Building the Kantorovich potential of three electrons on 9 sites of a kagome lattice

A finite lattice model has three electrons, at most one per site. Along two unit vectors at 60°, the sites are A (3,0), B (5,0), C (2,1), D (3,1), E (4,1), F (5,1), G (1,2), H (0,3), J (1,3):

     A   B
    C D E F
   G
  H J

The Coulomb pair energy 100/r is rounded to w = 100, 58, 50, 38, 33, 29, 28, 23 at squared distances r² = 1, 3, 4, 7, 9, 12, 13, 19. The mean occupations are ρ = A 0.6, B 0.6, C 0.3, D 0.3, E 0.4, F 0.4, G 0.2, H 0.1, J 0.1. A plan is a mixture of configurations (lists of occupied sites) with these means, and V is the least mean repulsion of any plan. No quantum state with these occupations has less.

The pair energies are
   B   C   D   E   F   G   H   J
A 50 100 100  58  38  50  33  38
B     38  58 100 100  29  23  28
C        100  50  33 100  50  58
D            100  50  58  38  50
E                100  38  29  38
F                     28  23  29
G                        100 100
H                            100

Given any potential u on the sites, call a configuration's repulsion minus its sum of u its net energy. If c is the lowest of the 84 net energies, averaging gives V ≥ c + Σ u_i ρ_i. Start from the Hartree potential Σ_{j≠i} w_ij ρ_j, rounded: u = A 146, B 150, C 177, D 205, E 194, F 159, G 141, H 111, J 129. The lowest is DFG, with c = 136 − 205 − 159 − 141 = −369, so V ≥ −369 + 485.6 = 116.6.

If every lowest configuration has at most k electrons in a set S, but ρ(S) > k, raising u on S by δ gains δ(ρ(S) − k), until a fuller configuration ties. Each step scans many sets for an S with a large gain. It lists the configurations that are lowest, then one that ties with them soonest and its present net energy. A site written twice counts double, and is raised by 2δ.
1. S = ABE has ρ = 1.6 but gets none from DFG. CEJ has 1 there, at 146 − 177 − 194 − 129 = −354, so δ = 15. Now u = (161, 165, 177, 205, 209, 159, 141, 111, 129), c = −369, V ≥ 140.6.
2. S = ABF has ρ = 1.6 but gets at most 1 from CEJ, DFG. AFG has 2 there, at 116 − 161 − 159 − 141 = −345, so δ = 24. Now u = (185, 189, 177, 205, 209, 183, 141, 111, 129), c = −393, V ≥ 155.
3. S = ABCDEH has ρ = 2.3 but gets 1 from AFG, DFG. BCE has 3 there, at 188 − 189 − 177 − 209 = −387, so δ = 6/2 = 3. Now u = (188, 192, 180, 208, 212, 183, 141, 114, 129), c = −396, V ≥ 158.9.
4. S = ABDEF has ρ = 2.3 but gets 2 from AFG, BCE, BDG, DFG. ADF has 3 there, at 188 − 188 − 208 − 183 = −391, so δ = 5. Now u = (193, 197, 180, 213, 217, 188, 141, 114, 129), c = −406, V ≥ 160.4.
5. S = AB has ρ = 1.2 but gets at most 1 from ADF, AFG, BCE, BDG, DFG. ABJ has 2 there, at 116 − 193 − 197 − 129 = −403, so δ = 3. Now u = (196, 200, 180, 213, 217, 188, 141, 114, 129), c = −409, V ≥ 161.
6. S = ABEFH has ρ = 2.1 but gets at most 2 from ABJ, ADF, AFG, BCE, BDG. AEH has 3 there, at 120 − 196 − 217 − 114 = −407, so δ = 2. Now u = (198, 202, 180, 213, 219, 190, 141, 116, 129), c = −413, V ≥ 161.2.
7. S = BDG has ρ = 1.1 but gets at most 1 from ABJ, ADF, AEH, AFG, BCE. ABG has 2 there, at 129 − 198 − 202 − 141 = −412, so δ = 1. Now u = (198, 203, 180, 214, 219, 190, 142, 116, 129), c = −414, V ≥ 161.3.
8. S = ABEFH has ρ = 2.1 but gets at most 2 from ABG, ABJ, ADF, AFG, BCE, BDG, BDH. AEH has 3 there, at 120 − 198 − 219 − 116 = −413, so δ = 1. Now u = (199, 204, 180, 214, 220, 191, 142, 117, 129), c = −416, V ≥ 161.4.
9. S = ABBEFFH has ρ = 3.1 but gets 3 from ABG, ABJ, ADF, AEH, AFG, BCE, BDH. ABE has 4 there, at 208 − 199 − 204 − 220 = −415, so δ = 1. Now u = (200, 206, 180, 214, 221, 193, 142, 118, 129), c = −419, V ≥ 161.5.

The lowest configurations can now be mixed into ρ, and such a plan attains the bound:
probability | configuration | repulsion | sum of u
0.3 | BCE | 38 + 100 + 50 = 188 | 607
0.2 | ADF | 100 + 38 + 50 = 188 | 607
0.2 | AFG | 38 + 50 + 28 = 116 | 535
0.1 | ABE | 50 + 58 + 100 = 208 | 627
0.1 | ABJ | 50 + 38 + 28 = 116 | 535
0.1 | BDH | 58 + 23 + 38 = 119 | 538
Hence V = 0.3·188 + 0.2·188 + 0.2·116 + 0.1·208 + 0.1·116 + 0.1·119 = 161.5, which is 80.98 below the mean field, Σ_{i<j} w_ij ρ_i ρ_j = 242.48. Relative to that 80.98, the gap was 55% initially, 8.0% after step 2, 0.62% after step 5, 0.25% after step 7 and 0.12% after step 8.

An error in the potential leaves the bound valid, at this price:
change | a lowest configuration | change in c | change in Σ u_i ρ_i | loss
u_A + 5 | ABE | −5 | 3 | 2
u_A − 5 | BCE | 0 | −3 | 3
u_E + 5 | ABE | −5 | 2 | 3
u_E − 5 | ABG | 0 | −2 | 2
u_C + 5 | BCE | −5 | 1.5 | 3.5
u_C − 5 | ABE | 0 | −1.5 | 1.5
u_G + 5 | ABG | −5 | 1 | 4
u_G − 5 | ABE | 0 | −1 | 1